The 2³S → 2³P oscillator strength of Fe²⁴⁺, enclosed

Fe²⁴⁺ has H = −½∇₁² − ½∇₂² − 26/r₁ − 26/r₂ + 1/r₁₂, in atomic units, in the continuum, with a fixed nucleus. ψ is its lowest ³S state, 2³S. ψ′ is the m = 0 member of the lowest odd ³P level, ω higher. Bound T = |⟨ψ′|z₁ + z₂|ψ⟩| and f = 2ωT², using Hylleraas trial functions φ: exponentials times polynomials in r₁, r₂ and r₁₂, integrated in interval arithmetic. Bounds are rounded outwards. Widths are taken from the printed bounds; other table entries, intermediate steps and diagnostics use unrounded values.

As an exception, the bounds on f use the printed ones on T. The table's sines and the margin on T are rounded up, Temple's L and the floor β down, and the share of the total strength outwards.

Dropping the repulsion lowers every level, so the second ³S level of Fe²⁴⁺ is above the bare 1s3s energy, β = −338(1 + 1/9) = −3380/9 ≈ −375.56. The 286-term function has the energy U = −417.6614565279 and variance 6.43×10⁻⁶, so Temple gives L = U − 6.43×10⁻⁶/42.11 ≈ −417.661456681. φ = exp(−25r₁ − 7r₂) − (1 ↔ 2) has E ≈ −414.2443, so by Eckart its angle to the 2³S state has tan θ ≤ τ = √((E − L)/(β − E)) = √(3.4171/38.689) ≈ 0.2972.

Likewise the second ³P level of Fe²⁴⁺ is above the bare 1s3p energy, β = −338(1 + 1/9) = −3380/9 ≈ −375.56. The 286-term function has the energy U = −416.704730080 and variance 8.61×10⁻⁵, so Temple gives L = U − 8.61×10⁻⁵/41.15 ≈ −416.70473218. φ′ = z₂ exp(−26r₁ − 12.5r₂) − (1 ↔ 2) has E ≈ −416.687538, so by Eckart its angle to the 2³P state has tan θ′ ≤ τ′ = √((E − L)/(β − E)) = √(0.017194/41.132) ≈ 0.02045.

So ω lies in [0.9567243, 0.9567267]. Let s and s′ be the sines of the two angles, and t the trial functions' matrix element. Replacing ψ′ by φ′ costs at most s′‖(z₁ + z₂)ψ‖, which is below s′/√ω by the Thomas–Reiche–Kuhn sum rule. Replacing ψ by φ then costs s times the rest of (z₁ + z₂)φ′ among the S states, at most D = √(⟨R²⟩/3 − t²) in φ′, where R is the sum of the two position vectors. For the pair above, t = 0.120932 and D = √(0.0509026/3 − 0.120932²) ≈ 0.04840. So T is within 0.0204/0.9781 + 0.285×0.04840 ≈ 0.0347 of t cos θ cos θ′, in [0.081, 0.156].

terms | seconds | s | s′ | t | D | T | f
1/1 | 1.2 (mostly shared set-up) | 0.285 | 0.0205 | 0.12093 | 0.0484 | [0.081, 0.156] | [0.0125, 0.0466]
4/4 | 0.28 | 0.0105 | 0.00753 | 0.11891 | 0.0496 | [0.110, 0.128] | [0.0231, 0.0314]
10/10 | 0.40 | 0.000709 | 0.00311 | 0.11888 | 0.0504 | [0.1156, 0.1221] | [0.0255, 0.0286]
20/20 | 0.52 | 0.000309 | 0.00133 | 0.11888 | 0.0504 | [0.1175, 0.1203] | [0.0264, 0.0277]
35/35 | 0.99 | 0.000169 | 0.000646 | 0.11887 | 0.0504 | [0.1182, 0.1196] | [0.02673, 0.02738]
84/84 | 4.9 | 6.77×10⁻⁵ | 0.000242 | 0.11887 | 0.0504 | [0.11862, 0.11913] | [0.02692, 0.02716]
165/165 | 14 | 6.07×10⁻⁵ | 0.000228 | 0.11887 | 0.0504 | [0.11863, 0.11912] | [0.02692, 0.02716]
286/286 | 42 | 6.03×10⁻⁵ | 0.000226 | 0.11887 | 0.0504 | [0.11864, 0.11911] | [0.02693, 0.02715]

The last f is 0.81% of its middle wide, with 99% of the error from the P state, which is 41.1 below its β. The line holds 1.34 to 1.36% of the total strength of 2. Without the repulsion, T would be 3/26 = 0.1154, so the repulsion multiplies it by [1.0282, 1.0323].